The least central charge that holds a charge −1/16 of mass 48 beside an electron, in an S state

In continuous space, with ħ = 1, take particle 1 of mass 1 and charge −1, particle 2 of mass 48 and charge −1/16, and a fixed centre of charge Z:
H = p₁²/2 + p₂²/96 − Z/r₁ − 0.0625Z/r₂ + 0.0625/r₁₂,
with r₁ and r₂ measured from the centre. The sector with L = 0 and even parity has a level below the 1s energy of particle 1 and the centre exactly when Z exceeds a critical value Z*. Enclose Z*.

Bounds are rounded outwards (lower ones down, upper ones up), with the final value of Z rounded down. Gaps come from the printed numbers, as does the percentage, which is rounded down.

Scaling. In the Bohr units of particle 1 and the centre, with λ = 1/Z, binding means that M(λ) = p₁²/2 + (1/48)p₂²/2 − 1/r₁ − 0.0625/r₂ + 0.0625λ/r₁₂ + ½ has a negative level. M rises with λ, so one trial function bounds λ* = 1/Z* from below. An upper bound needs a proof that M ≥ 0.

Counting levels. With Π the projector on particle 1's 1s state, Cauchy–Schwarz gives 1/r₁₂ ≥ Π/d(r₂), where d(r) = r + 1/r − (1/r + ½)exp(−2r) is the mean of r₁₂ in that state. Outside Π, M is then at least ½ − ⅛ − 0.09375 = 0.28125. So M has no more negative levels than p²/96 + v in the s wave, with v = (1/16)(λ/d − 1/r). At λ = 1.035, v is −0.084, −0.027, −0.0052, −4.0e-4, 1.5e-4 and 1.2e-4 at r = 0.5, 1, 2, 4, 8 and 16. By Sturm's theorem, the nodes of the zero-energy solution in a step potential below v bound the number of levels:
λ | nodes at r | levels, at most
1 | 0.72, 7.0 | 2
1.03 | 0.73, 15 | 2
1.035 | 0.73 | 1
1.055 | 0.73 | 1
2.415 | none | 0
The projection alone thus gives λ* ≤ 2.415.

Temple's bound for a coupling. M = M(1.035) has at most one negative direction, so any ψ with ⟨M⟩ < 0 gives M ≥ −|Mψ⟩⟨Mψ|/|⟨M⟩|. Cauchy–Schwarz bounds |Mψ⟩⟨Mψ| by K × 0.0625/r₁₂, with K = ⟨Mψ|16r₁₂|Mψ⟩. Hence λ* ≤ 1.035 + K/|⟨M⟩|, while any ψ gives λ* ≥ 1.035 − ⟨M⟩/⟨0.0625/r₁₂⟩. The two sides are optimized separately and evaluated in interval arithmetic, among
ψ = P(Ω) exp(−r₁ − 2r₂) + P(Ω − 1) exp(−2r₁ − 8.7r₂),
where each P(n) is any polynomial of degree n in r₁, r₂, r₁₂ (absent for n < 0).
Ω | terms | λ* ≥ | λ* ≤ | gap/(λ* − 1) | seconds
0 | 1 | 1.63 | 4.46 | 3.6 | 0.01
1 | 5 | 1.74 | 2.55 | 1.0 | 0.01
2 | 14 | 1.780 | 1.850 | 0.089 | 0.02
3 | 30 | 1.7835 | 1.7899 | 0.0082 | 0.07
4 | 55 | 1.78378 | 1.78447 | 8.8e-4 | 0.2
5 | 91 | 1.78379 | 1.78393 | 1.8e-4 | 0.6
6 | 140 | 1.783798 | 1.783833 | 4.5e-5 | 2
7 | 204 | 1.7837986 | 1.7838084 | 1.3e-5 | 4
8 | 285 | 1.7837986 | 1.7838023 | 4.7e-6 | 7
9 | 385 | 1.7837986 | 1.7838003 | 2.2e-6 | 10
At Ω = 3, for example, the upper bound's function has ⟨M⟩ ≈ −0.036984 and K ≈ 0.027916. Gaps are divided by λ* − 1 ≈ 0.784. The best bounds give 0.56060086 ≤ Z* ≤ 0.56060141.

What mattered at Ω = 7:
restriction | terms | λ* ≥ | λ* ≤ | gap/(λ* − 1)
no r₁₂ in P | 64 | 1.77 | 2.18 | 0.52
only even powers of r₁₂ | 120 | 1.783 | 1.853 | 0.089
P linear in r₁₂ | 113 | 1.7837 | 1.7896 | 0.0075
without exp(−2r₁ − 8.7r₂) | 120 | 1.78379 | 1.78394 | 1.9e-4

What follows. Binding survives a net Coulomb repulsion at long range, down to a central charge at least 43.93% below 1. In the last four rungs the best trial function at its threshold has ⟨r₁₂⟩ = 1.80, 1.80, 1.80 and 1.80 (uncertified), and in the last ⟨1/r₁₂⟩ = 0.788. For Z between Z* and 0.966 the sector has exactly one bound level.